The transverse-field Ising model on a sawtooth ring of 6 triangles, at Γ = 0.5

With Pauli matrices on 12 sites, H = C − Γ Σ Xᵢ and C = Σ J ZᵢZⱼ over 18 bonds:
J = 1 on the path 1–2–…–12, 1–3, 1–11, 1–12, 3–5, 5–7, 7–9, 9–11
Bound the lowest energy E₀.

Bounds are rounded outwards (lower ones down, upper ones up), and the values g(b) are rounded down before they are summed. Errors come from the printed bounds.

C is least, −6, in 730 configurations, such as {1,5,9} down, which frustrates 2–3, 3–4, 6–7, 7–8, 10–11, 11–12. So −6 − 12×0.5 = −12 ≤ E₀ ≤ −6. Give each site half of its bonds' energy, of size at most ½Σ|J|. Xᵢ anticommutes with that, so E₀ ≥ −6×√(0.5² + 1²) − 6×√(0.5² + 2²) ≥ −19.078. That ignores frustration. Sharing out only 0.1C, and bounding the rest by C's minimum, E₀ ≥ −0.9×6 − 6×√(0.5² + 0.1²) − 6×√(0.5² + 0.2²) ≥ −11.691.

No off-diagonal element is positive, so E₀ ≥ min Hψ/ψ over configurations, for any ψ > 0 (Barta). Take ψ = r^(C/2) with r = 0.62. If flipping site i raises C by 2bᵢ, then Hψ/ψ = Σ g(bᵢ) with g(b) = −b/2 − 0.5×0.62ᵇ, which is at least −2.074 at b = 4, −1.193 at 2, −0.5 at 0, −0.301 at −2, −1.384 at −4. The worst configuration at each value of C:
C | configurations | down spins of the worst | Hψ/ψ
−6 | 730 | {1,5,9} | 3g(4) + 9g(0) ≥ −10.722
−2 | 1452 | {1,4,7} | 2g(4) + g(2) + 6g(0) + 3g(−2) ≥ −9.244
2 | 1230 | {1,5} | 2g(4) + 5g(0) + 4g(−2) + g(−4) ≥ −9.236
6 | 520 | {1,4} | g(4) + g(2) + 3g(0) + 5g(−2) + 2g(−4) ≥ −9.04
10 | 150 | {1} | g(4) + 2g(0) + 6g(−2) + 3g(−4) ≥ −9.032
14 | 12 | {2} | g(2) + 7g(−2) + 4g(−4) ≥ −8.836
18 | 2 | {} | 6g(−2) + 6g(−4) ≥ −10.11
So Barta's bound is E₀ ≥ −10.722.

The eigenvector certifies −10.00750 ≤ E₀ ≤ −10.00749. It has mean X ≈ 0.75, and weight ≈ 0.89 on the 730 minima of C. Optimized Barta and Rayleigh bounds, with sizes counted after symmetry, and errors from that upper end relative to the 4.00749 that it gains below −6:
  log ψ ∝ C (1 parameter): −10.717 (18%) and −9.962 (1.1%)
  a weight per bond (2 parameters): −10.555 (14%) and −9.968 (0.99%)
  + ZᵢZⱼ at distance 2 (5 parameters): −10.189 (4.5%) and −10.0003 (0.18%)
  + all ZᵢZⱼ (9 parameters): −10.175 (4.2%) and −10.0021 (0.13%)
  + any function of each bᵢ (11 parameters): −10.064 (1.4%) and −10.0066 (0.022%)
Minimizing ⟨H⟩ subject only to ⟨O†O⟩ ≥ 0 needs no enumeration. It gives −10.977 (24%; 29 moments) with O spanned by 1 and single Paulis, −10.612 (15%; 58 moments) with bond ZZ too and −10.023 (0.39%; 347 moments, 0.5 s) with all bond strings.

The two simple lower bounds at other fields, each retuned, with wC shared out among the sites and the rest bounded by C's minimum:
Γ | w | anticommutation ≥ | r | Barta ≥ | E₀ ≤
0.25 | 0.05 | −8.85 | 0.52 | −8.31 | −7.86
1 | 0.2 | −17.39 | 0.721 | −15.82 | −14.87
3 | 0.65 | −40.14 | 0.866 | −38.07 | −37.27
10 | 1 | −121.49 | 0.9531 | −120.77 | −120.42